The curvature of the energy in N for hard-core bosons on two triangles that share a side

The bonds ⟨ij⟩ are 1–2, 1–3, 2–3, 2–4, 3–4. N bosons, at most one to a site, have H = Σ [V nᵢnⱼ − t(bᵢ†bⱼ + bⱼ†bᵢ)]. With E(N) the lowest eigenvalue, is G = E(N + 1) + E(N − 1) − 2E(N) positive?
  (a) N = 2; t = 1; V = 2
  (b) N = 2; t = 1; V = 4
  (c) N = 2; t = 3 on 2–3 and 2 elsewhere; V = 8 on 2–3 and −2 elsewhere

Bounds are rounded outwards (lower ones down, upper ones up). Percentages come from the rounded numbers as printed.

(a) Take N = 1. No off-diagonal element is positive, so by Perron–Frobenius some ground state is nonnegative and has every symmetry. Up to the site permutations (1 4) and (2 3), the amplitudes (with their weights) are ψ₁ on 1000 (2), ψ₂ on 0100 (2). The weight w counts the configurations that share an amplitude. H is symmetric for the squared norm Σ wψ², and ⟨H⟩ = Σ wψ(Hψ)/Σ wψ². On the amplitudes, H acts as
  (Hψ)₁ = −2ψ₂
  (Hψ)₂ = −2ψ₁ − ψ₂
For any positive ψ, the lowest level is a weighted average of the entry-by-entry ratios Hψ/ψ, as the overlap of ψ with that nonnegative ground state shows. So the least ratio is a lower bound (Barta), while ⟨H⟩ is an upper bound. ψ = (25, 32) gives Hψ = (−64, −82), with ratios of about −2.56, −2.56. The least gives E(1) ≥ −41/16 = −2.5625, and ⟨H⟩ = (−3200 − 5248)/(1250 + 2048) = −4224/1649 ≤ −2.5615.

Take N = 2. The amplitudes (with their weights) are ψ₁ on 1100 (4), ψ₂ on 1001 (1), ψ₃ on 0110 (1). Now
  (Hψ)₁ = ψ₁ − ψ₂ − ψ₃
  (Hψ)₂ = −4ψ₁
  (Hψ)₃ = −4ψ₁ + 2ψ₃
ψ = (1, 2, 1) gives Hψ = (−2, −4, −2), and the ratios are all equal, so E(2) = −2.

Take N = 3. The amplitudes (with their weights) are ψ₁ on 1110 (2), ψ₂ on 1101 (2). Now
  (Hψ)₁ = 6ψ₁ − 2ψ₂
  (Hψ)₂ = −2ψ₁ + 3ψ₂
ψ = (1, 2) gives Hψ = (2, 4), and the ratios are all equal, so E(3) = 2.

Hence G ≥ 2 − 2.5625 − 2·(−2) = 3.4375 and G ≤ 2 − 2.5615 − 2·(−2) = 3.4385, a range of 0.029% of the uncertified numerical value 3.438. So G > 0, and at any chemical potential μ strictly between 0.5625 and 4, E − μN is lower at N = 2 than at 1 or 3.

(b) Take N = 1. Up to the site permutations (1 4) and (2 3), the amplitudes (with their weights) are ψ₁ on 1000 (2), ψ₂ on 0100 (2). Now
  (Hψ)₁ = −2ψ₂
  (Hψ)₂ = −2ψ₁ − ψ₂
ψ = (25, 32) gives Hψ = (−64, −82), with ratios of about −2.56, −2.56. The least gives E(1) ≥ −41/16 = −2.5625, and ⟨H⟩ = (−3200 − 5248)/(1250 + 2048) = −4224/1649 ≤ −2.5615.

Take N = 2. The amplitudes (with their weights) are ψ₁ on 1100 (4), ψ₂ on 1001 (1), ψ₃ on 0110 (1). Now
  (Hψ)₁ = 3ψ₁ − ψ₂ − ψ₃
  (Hψ)₂ = −4ψ₁
  (Hψ)₃ = −4ψ₁ + 4ψ₃
ψ = (11, 37, 9) gives Hψ = (−13, −44, −8), with ratios of about −1.18, −1.19, −0.89. The least gives E(2) ≥ −44/37 ≥ −1.1892, and ⟨H⟩ = (−572 − 1628 − 72)/(484 + 1369 + 81) = −1136/967 ≤ −1.1747.

Take N = 3. The amplitudes (with their weights) are ψ₁ on 1110 (2), ψ₂ on 1101 (2). Now
  (Hψ)₁ = 12ψ₁ − 2ψ₂
  (Hψ)₂ = −2ψ₁ + 7ψ₂
ψ = (13, 37) gives Hψ = (82, 233), with ratios of about 6.31, 6.30. The least gives E(3) ≥ 233/37 ≥ 6.2972, and ⟨H⟩ = (2132 + 17242)/(338 + 2738) = 9687/1538 ≤ 6.2985.

Hence G ≥ 6.2972 − 2.5625 − 2·(−1.1747) = 6.0841 and G ≤ 6.2985 − 2.5615 − 2·(−1.1892) = 6.1154, a range of 0.51% of the numerical value 6.088. So G > 0, and at any chemical potential μ strictly between 1.3878 and 7.4719, E − μN is lower at N = 2 than at 1 or 3.

(c) Take N = 1. Up to the site permutations (1 4) and (2 3), the amplitudes (with their weights) are ψ₁ on 1000 (2), ψ₂ on 0100 (2). Now
  (Hψ)₁ = −4ψ₂
  (Hψ)₂ = −4ψ₁ − 3ψ₂
ψ = (9, 13) gives Hψ = (−52, −75), with ratios of about −5.78, −5.77. The least gives E(1) ≥ −52/9 ≥ −5.7778, and ⟨H⟩ = (−936 − 1950)/(162 + 338) = −5.772.

Take N = 2. The amplitudes (with their weights) are ψ₁ on 1100 (4), ψ₂ on 1001 (1), ψ₃ on 0110 (1). Now
  (Hψ)₁ = −5ψ₁ − 2ψ₂ − 2ψ₃
  (Hψ)₂ = −8ψ₁
  (Hψ)₃ = −8ψ₁ + 8ψ₃
ψ = (2, 2, 1) gives Hψ = (−16, −16, −8), and the ratios are all equal, so E(2) = −8.

Take N = 3. The amplitudes (with their weights) are ψ₁ on 1110 (2), ψ₂ on 1101 (2). Now
  (Hψ)₁ = 4ψ₁ − 4ψ₂
  (Hψ)₂ = −4ψ₁ − 7ψ₂
ψ = (13, 40) gives Hψ = (−108, −332), with ratios of about −8.31, −8.3. The least gives E(3) ≥ −108/13 ≥ −8.3077, and ⟨H⟩ = (−2808 − 26560)/(338 + 3200) ≤ −8.3007.

Hence G ≥ −8.3077 − 5.7778 − 2·(−8) = 1.9145 and G ≤ −8.3007 − 5.772 − 2·(−8) = 1.9273, a range of 0.66% of the numerical value 1.927. So G > 0, and at any chemical potential μ strictly between −2.2222 and −0.3077, E − μN is lower at N = 2 than at 1 or 3.